Frustrating spins 1 and 2 on a singly bridged pair of triangles

Sites 1, 3, 4, 5, 6 have spin s = 2; site 2 has spin s = 1. H = Σ J Sᵢ·Sⱼ over 7 bonds:
J = 3 on 4–5, 4–6
J = 1 on 1–2, 2–3, 3–4
J = x on 1–3, 5–6
As x rises from 0, bound the first point x* at which the ground state's total spin changes.

Bounds are rounded outwards (lower ones down, upper ones up), and the intercepts and slopes of the states' lines are rounded up. Percentages come from the printed bounds.

Write H = A + xB. For x ≤ 0, Lieb–Mattis applies to the sublattices {1,3,5,6} and {2,4}, of spins 4×2 = 8 and 1 + 2 = 3, so S = 5. Let E be the lowest energy with S = 5, and F that of the other 11 sectors. Certified diagonalization (<0.1 s) gives, at x = 0:
S | multiplets | energy ≥ | slope ⟨B⟩ ≤
1 | 126 | −34.493 | 1.231
2 | 180 | −35.908 | 1.907
3 | 199 | −36.799 | 3.660
4 | 185 | −37.538 | 5.729
5 | 150 | −38.218 | 7.938
6 | 106 | −34.274 | 7.929
7 | 65 | −29.385 | 7.921
8 | 34 | −18.170 | 7.928
The 4 sectors left out have energy ≥ −32.370.

Split B into solvable pieces:
  S₁·S₃ ≥ −2×(2 + 1) = −6
  S₅·S₆ ≥ −2×(2 + 1) = −6
So B ≥ −6 − 6 = −12. By Weyl, F ≥ −37.538 − 12x while E's state at x = 0 gives E ≤ −38.217 + 7.938x, so x* ≥ 0.679/19.938 ≥ 0.0340.

E and F are concave, so they lie above their chords and below their states' lines ⟨A⟩ + x⟨B⟩. The spin holds while one of E's lines is under F's chords, and has changed once one of F's lines is under E's chords. A coarse scan first finds the spin changed at x = 0.5, so start there.
x = 0.5: E ≥ −34.257 with line −38.205 + 7.898x, and F ≥ −35.501 (S = 3) with line −36.396 + 1.793x.
  −38.217 + 7.938x minus F's chord is −0.679 at 0 and 1.253 at 0.5, so x* ≥ 0.5×0.679/1.932 ≥ 0.17.
  −36.396 + 1.793x minus E's chord is 1.822 at 0 and −1.2425 at 0.5, so x* ≤ 0.5×1.822/3.0645 ≤ 0.30.
x = 0.25: E ≥ −36.235 with line −38.215 + 7.923x, and F ≥ −36.214 (S = 4) with line −37.442 + 4.916x.
  [0, 0.25] is safe: at worst, at 0.25, −36.234 < −36.214.
  −38.215 + 7.923x minus F's chord is −0.02025 at 0.25 and 1.2475 at 0.5, so x* ≥ 0.25 + 0.25×0.02025/1.26775 ≥ 0.2539.
  −37.442 + 4.916x minus E's chord is 0.022 at 0.25 and −0.727 at 0.5, so x* ≤ 0.25 + 0.25×0.022/0.749 ≤ 0.2574.
x = 0.26: E ≥ −36.1556 with line −38.2152 + 7.922x, and F ≥ −36.1642 (S = 4) with line −37.4354 + 4.8898x.
  −38.2152 + 7.922x minus F's chord is −0.0207 at 0.25 and 0.00872 at 0.26, so x* ≥ 0.25 + 0.01×0.0207/0.02942 ≥ 0.2570.
  −37.4354 + 4.8898x minus E's chord is 0.02205 at 0.25 and −0.008452 at 0.26, so x* ≤ 0.25 + 0.01×0.02205/0.030502 ≤ 0.2573.

So 0.2570 ≤ x* ≤ 0.2573. The width is 0.12% of the lower end, and Weyl's bound reached 13% of that end. To first order in x, S = 4 would cross at (−37.538 + 38.218)/(7.938 − 5.729) ≈ 0.308. Classical spins start to cant near 0.250. Further diagonalization finds a ground state with S = 4 at x = 0.258; S = 3 at x = 0.5; S = 2 at x = 1 and 1.5; S = 1 at x = 2 and 3; S = 0 at x = 5; S = 1 at x = 10.